Two equal rooms joined by one door

The hard box 0 < x < 10, 0 < y < 4 has a thin hard wall at x = 5, open for 1 < y < 2. Bound the lowest levels of the continuum −∇².

Bounds, including those on the lowest level's shift, are rounded outwards (lower ones down, upper ones up). Gaps and the shift come from the printed numbers.

Without the wall, the first levels are 29π²/400 = 0.7155 and 41π²/400 = 1.011634. With the door shut, the first is 41π²/400 = 1.011634. At energy E, the mode sin qy with q = mπ/4 has κ = √(q² − E), and with unit value at the wall and zero at both ends, its slope drops there by D = 2κ coth 5κ.

Weinstein's method lowers the levels by relaxing ψ = 0 on the wall to the single condition ∫gψ dy = 0. Take g = 2 on (0, 0.75), 9 on (0.75, 1), 12 on (2, 2.25) and 3 on (2.25, 4), so that G = ∫g sin qy dy = [2 + 7 cos(3q/4) − 9 cos(q) + 12 cos(2q) − 9 cos(9q/4) − 3 cos(4q)]/q. At E = 0.974:

m | κ | D | G | G²/D ≤
1 | 0.59762i | −7.726 | 7.9095 | −8.097
2 | 1.222 | 2.444 | −1.277 | 0.668
3 | 2.1395 | 4.279 | 2.121 | 1.052
4 | 2.9825 | 5.965 | 2.765 | 1.282
5 | 3.801 | 7.602 | 3.051 | 1.225
6 | 4.608 | 9.216 | −3.400 | 1.255
7 | 5.408 | 10.82 | −2.561 | 0.607
8 | 6.205 | 12.41 | 0.318 | 0.009
9 | 6.999 | 14.00 | 1.606 | 0.185
10 | 7.792 | 15.58 | −1.270 | 0.104

The later terms add at most 1.529, for a total of at most −0.181. A negative total means that the constraint removes the one level below E, so λ₁ ≥ 0.974. From above, let ψ solve −∇²ψ = Eψ in each room. Across the door it is piecewise linear, with 0 at the ends and 1 at 1.5. Its transform is F = [−2 sin(q) + 4 sin(3q/2) − 2 sin(2q)]/q². At E = 0.992:

m | κ | D | F | F²D ≤
1 | 0.61249467i | −15.450 | 0.45603 | −3.213
2 | 1.2147 | 2.429 | 0.3357 | 0.274
3 | 2.1353 | 4.271 | −0.170 | 0.124
4 | 2.9795 | 5.959 | −0.4053 | 0.979
5 | 3.7986 | 7.597 | −0.1372 | 0.144
6 | 4.606 | 9.212 | 0.2174 | 0.436
7 | 5.407 | 10.814 | 0.2352 | 0.599
9 | 6.998 | 14.00 | −0.1423 | 0.284
10 | 7.791 | 15.58 | −0.0783 | 0.096
11 | 8.582 | 17.16 | 0.028 | 0.014

The modes that the table skips have F = 0. The later terms add at most 0.125, for a total of at most −0.138. This has the sign of ∫|∇ψ|² − Eψ², so λ₁ ≤ 0.992. With several functions of each kind the sums become matrices, whose negative eigenvalues count the levels. The first row below starts afresh, with a constant g on each piece of wall and a single hat function in each door, and later rows subdivide these, most finely near the wall's tips. Levels that the first row already fixes to within 0.05% are left out.

functions g, ψ | λ₁ | λ₃ | λ₅ | λ₁'s gap/shift | time
2, 1 | 0.948 to 0.992 | 1.92 to 2.11 | 2.818 to 2.851 | 153% | 0.1 s
7, 3 | 0.9788 to 0.9867 | 2.054 to 2.088 | 2.840 to 2.847 | 27% | 0.2 s
13, 7 | 0.9818 to 0.9838 | 2.067 to 2.076 | 2.843 to 2.845 | 7.0% | 0.2 s
27, 17 | 0.98274 to 0.98290 | 2.071 to 2.072 | 2.844 to 2.845 | 0.56% | 0.3 s

The shift of λ₁ from the shut room is 0.02873 to 0.02890, and the table divides by the first. This shift is also the splitting from the lowest odd state, since that ignores the door.